14 strictly correlated electrons in a harmonic dot

In the continuous plane, 14 electrons have the angle-averaged density ρ of oscillator orbitals of unit length. By radial nodes and angular momentum, the occupations are 1 in (0, 0), 2 in (0, 1), 1 in (1, 0), 2 in (0, 2), 2 in (1, 1), 2 in (0, 3), 1 in (2, 0), 2 in (1, 2) and 1 in (0, 4). Pairs at distance d repel with w = 1/√(d² + 1). V is the least mean repulsion of any plan, a joint distribution of the 14 positions with density ρ.

Bounds on V are rounded outwards (lower ones down, upper ones up), and percentages come from the printed numbers.

A first bound uses only ∫r²ρ = 1·1 + 2·2 + 1·3 + 2·3 + 2·4 + 2·4 + 1·5 + 2·5 + 1·5 = 50. As Σ_{i<j} d² = 14Σ|r_i|² − |Σr_i|², the mean d² of the 91 pairs is at most (2/13)·50 ≈ 7.69, and since w is falling and convex in d², V is at least 91 times w at that d²: V ≥ 30.8.

Upper bounds. The mean number N(r) within r is 1, 2, … at r = 0.610, 0.873, 1.07, 1.25, 1.42, 1.58, 1.75, 1.91, 2.06, 2.22, 2.38, 2.57, 2.82. Cut ρ into 2800 thin annuli of equal weight, deal them into 200 equally likely configurations, optimize each one's angles and rotate it at random. Placing electrons at N(r) = t, 1 + t, 2 + t, … for 0 < t < 1 gives V ≤ 37.1047, the zigzag t, 2 − t, 2 + t, 4 − t, 4 + t, … gives 37.0768, and annealing the deal gives 37.0712 (11 s).

Lower bounds. Suppose w ≥ g = u(r) + u(r′) + Σ_{l≤L} K_l(r, r′) cos lθ at all radii and mutual angles θ, where each kernel K_l is positive semidefinite. Summed over all pairs and self-pairs, its term is a sum of squared multipole moments, which average at least those of ρ (zero for l > 0). So V ≥ 13∫ρu + ½∬ρρK₀ − ½Σ∫ρK_l(r, r). A semidefinite program finds g in 20 radial splines, and interval arithmetic checks it everywhere, lowering it slightly where needed. Gaps to the best plan are relative to its repulsion:
L | unknowns | V ≥ | gap | time | g at r = r′ = 1.7
0 | 210 | 27.2137 | 27% | 4 s | 0.282
1 | 420 | 33.8685 | 8.6% | 6 s | 0.383 + 0.146 cos θ
2 | 630 | 35.9629 | 3.0% | 8 s | 0.430 + 0.206 cos θ + 0.058 cos 2θ
3 | 840 | 36.6951 | 1.0% | 10 s | 0.453 + 0.236 cos θ + 0.081 cos 2θ + 0.024 cos 3θ
4 | 1050 | 36.9521 | 0.32% | 9 s | 0.465 + 0.254 cos θ + 0.096 cos 2θ + 0.036 cos 3θ + 0.011 cos 4θ
6 | 1470 | 37.0575 | 0.037% | 19 s | 0.475 + 0.268 cos θ + 0.108 cos 2θ + 0.045 cos 3θ + 0.019 cos 4θ + 0.007 cos 5θ + 0.002 cos 6θ
8 | 1890 | 37.0603 | 0.029% | 25 s | 0.476 + 0.270 cos θ + 0.109 cos 2θ + 0.047 cos 3θ + 0.020 cos 4θ + 0.008 cos 5θ + 0.003 cos 6θ + 0.001 cos 7θ
Terms of g under 0.0005 in size are left out.

So 37.0603 ≤ V ≤ 37.0712. What follows is uncertified.

The bound's derivative approximates the Kantorovich potential v = δV/δρ; a trap −v would balance the repulsion. The last three columns are averages over the best plan, for an electron at r and for the count within r:
r | N(r) | ρ | v − v(3.3) | outward force | distance to nearest neighbour | count's variance
0.26 | 0.20 | 0.90 | 3.12 | 0.24 | 1.1 | 0.2
0.47 | 0.61 | 0.83 | 3.06 | 0.42 | 1.1 | 0.2
0.88 | 2.03 | 0.82 | 2.81 | 0.75 | 1.1 | 0.6
1.2 | 3.71 | 0.77 | 2.54 | 0.98 | 1.1 | 0.3
1.4 | 4.89 | 0.68 | 2.33 | 1.1 | 1.2 | 0.6
1.6 | 6.10 | 0.60 | 2.10 | 1.2 | 1.2 | 0.6
1.9 | 7.95 | 0.53 | 1.71 | 1.3 | 1.2 | 0.5
2.1 | 9.24 | 0.49 | 1.44 | 1.4 | 1.3 | 0.7
2.3 | 10.52 | 0.43 | 1.17 | 1.3 | 1.3 | 0.3
2.6 | 12.15 | 0.28 | 0.782 | 1.2 | 1.5 | 0.4
3 | 13.44 | 0.10 | 0.311 | 1.1 | 1.7 | 0.2
3.3 | 13.83 | 0.036 | 0 | 0.97 | 1.9 | 0.1

How closely the rounded series for g follow w at r = r′ = 1.7:
θ | w | L = 1 | L = 2 | L = 4 | L = 8
15° | 0.914 | 0.524 | 0.679 | 0.824 | 0.876
30° | 0.751 | 0.509 | 0.637 | 0.727 | 0.744
45° | 0.609 | 0.486 | 0.576 | 0.608 | 0.609
60° | 0.507 | 0.456 | 0.504 | 0.503 | 0.507
75° | 0.435 | 0.421 | 0.433 | 0.428 | 0.435
90° | 0.384 | 0.383 | 0.372 | 0.380 | 0.384
105° | 0.348 | 0.345 | 0.326 | 0.347 | 0.348
120° | 0.322 | 0.310 | 0.298 | 0.321 | 0.322
150° | 0.291 | 0.257 | 0.281 | 0.288 | 0.291
180° | 0.282 | 0.237 | 0.282 | 0.282 | 0.282

Each program's dual is a relaxed pair distribution. In any plan 14 + 2⟨Σ_{i<j} cos lθ⟩ is a mean square, but these distributions need to keep it nonnegative only for l ≤ L:
l | L = 1 | L = 2 | L = 4 | L = 8 | plan
1 | 0.3 | 0.1 | 0.3 | 0.3 | 0.3
2 | −163 | 1.5 | 0.5 | 0.9 | 0.8
3 | 53 | −154 | 1.3 | 0.7 | 0.6
4 | 177 | 62 | 6 | 5 | 5
5 | −46 | 33 | −101 | 9 | 6
6 | −128 | 151 | 79 | 5 | 7